Hydrogen in a spherical cavity with a screening cloud: local-energy bounds

In atomic units, H = −½∇² − 1/r + 0.75 − 0.0625r² acts in the 3D continuum region r < 2, with ψ = 0 at r = 2. The terms after the first two are the potential of a uniform cloud of charge −1 that fills the ball. Bound E, the lowest level with ℓ = 0, from both sides. Levels are counted within that sector.

Bounds, including intermediate ones, are rounded outwards (lower ones down, upper ones up). Gaps and shortfalls come from the printed numbers.

The terms 0.75 − 0.0625r² are at least 0.5. Removing the wall at r = 2 lowers every level, to the Coulomb level n = 1, so E ≥ −1²/(2·1²) + 0.5 = 0. A share 0.64 of the kinetic energy holds −1/r above its level n = 1, −0.5/0.64. The other 0.36 sees the empty cavity, whose lowest level exceeds 1.233, so E ≥ 0.36·1.233 − 0.5/0.64 + 0.5 ≥ 0.1626. The tangent 1/r ≤ (1/8)/r² + 2 turns the empty cavity's Bessel order 1/2 into 0. That function's first positive zero exceeds 2.404, so E ≥ 2.404²/8 − 2 + 0.5 ≥ −0.7776.

Put r = 2x and write the radial function as f(x). On 0 < x < 1,
  Hf = [−x f″ − 2f′ − (4 − 6x + 2x³)f]/(8x).
The boundary condition is f(1) = 0. If f > 0 inside, E lies between the extremes of the local energy e = Hf/f (Barta). For e to stay finite, f needs f′(0) = −2f(0) (the cusp) and f″(1) = −2f′(1).

For f = a₀ + a₁x + a₂x² + a₃x³ that means 2a₀ + a₁ = 0, a₀ + a₁ + a₂ + a₃ = 0 and a₁ + 3a₂ + 6a₃ = 0, so f = 3 − 6x + 4x² − x³ = (1 − x)(3 − 3x + x²). Then e = (9 − 11x + 3x³ − x⁴)/(12 − 12x + 4x²), which is least at x = 1 and greatest at x = 0, so 0 ≤ E ≤ 0.75.

Degree 4 allows:
  f = (1 − x)(13 − 13x + 7x² − 2x³) = 13 − 26x + 20x² − 9x³ + 2x⁴,
  f′ = −26 + 40x − 27x² + 8x³,
  f″ = 40 − 54x + 24x²,
  8x·Hf = 62x − 128x² + 90x³ − 10x⁴ − 28x⁵ + 18x⁶ − 4x⁷,
  e = (31 − 33x + 12x² + 7x³ − 7x⁴ + 2x⁵)/(52 − 52x + 28x² − 8x³).
Expand both polynomials in x^j(1 − x)^(5 − j):
j | numerator | denominator | ratio
0 | 31 | 52 | 0.5962
1 | 122 | 208 | 0.5865
2 | 190 | 340 | 0.5588
3 | 155 | 284 | 0.5458
4 | 66 | 120 | 0.5500
5 | 12 | 20 | 0.6000
The denominators are positive, so f has no other zero and e is a weighted mean of the ratios. Rows 3 and 5, rounded outwards, prove 0.5457 ≤ E ≤ 0.6000. Subdivision sharpens that to 0.5577 ≤ E ≤ 0.6000, with e least near x = 0.66.

Degree 5 does better:
  f = (1 − x)(31 − 31x + 18x² − 7x³ + x⁴) = 31 − 62x + 49x² − 25x³ + 8x⁴ − x⁵,
  f′ = −62 + 98x − 75x² + 32x³ − 5x⁴,
  f″ = 98 − 150x + 96x² − 20x³,
  8x·Hf = 140x − 268x² + 172x³ − 28x⁴ − 46x⁵ + 44x⁶ − 16x⁷ + 2x⁸,
  e = (70 − 64x + 22x² + 8x³ − 15x⁴ + 7x⁵ − x⁶)/(124 − 124x + 72x² − 28x³ + 4x⁴).
Expand both polynomials in x^j(1 − x)^(6 − j):
j | numerator | denominator | ratio
0 | 70 | 124 | 0.5645
1 | 356 | 620 | 0.5742
2 | 752 | 1312 | 0.5732
3 | 856 | 1500 | 0.5707
4 | 551 | 972 | 0.5669
5 | 189 | 336 | 0.5625
6 | 27 | 48 | 0.5625
Rows 5 and 1 prove 0.5625 ≤ E ≤ 0.5742. Subdivision sharpens that to 0.5625 ≤ E ≤ 0.5715, with e least at x = 1.

The next level in the sector is Δ ≈ 3.42 higher. Polynomials fitted to flatten e about a numerical solution's energy, checked exactly, give:
degree | lower | upper | gap/Δ | seconds
5 | 0.5668 | 0.5721 | 0.0015 | 0.006
7 | 0.56966 | 0.56993 | 7.9e-5 | 0.01
9 | 0.569793878 | 0.569793951 | 2.1e-8 | 0.01

At E ≈ 0.5698 the eigenfunction's series begins 1 − 2x + 1.57x² − 0.765x³ + 0.166x⁴ + 0.0744x⁵, and f/31 begins 1 − 2x + 1.58x² − 0.806x³ + 0.258x⁴ − 0.0323x⁵. The printed f of degree 5 has ⟨r⟩ ≈ 0.8681, against 0.8684 for the eigenfunction (both uncertified). Its bounds are 0.0026 Δ apart, while its mean energy is only 2.2e-7 Δ above E (from unrounded values). The comparison bounds fall short of the best upper bound by 0.17 Δ (free atom), 0.12 Δ (shared kinetic energy) and 0.39 Δ (inverse-square tangent).

The sector's lowest level of H + g/r is concave in g, with slope ⟨1/r⟩. Local-energy bounds put it above 0.7193 at g = 0.1, above 0.4158 at g = −0.1 and below 0.5698 at g = 0. The two chords give 1.495 ≤ ⟨1/r⟩ ≤ 1.540.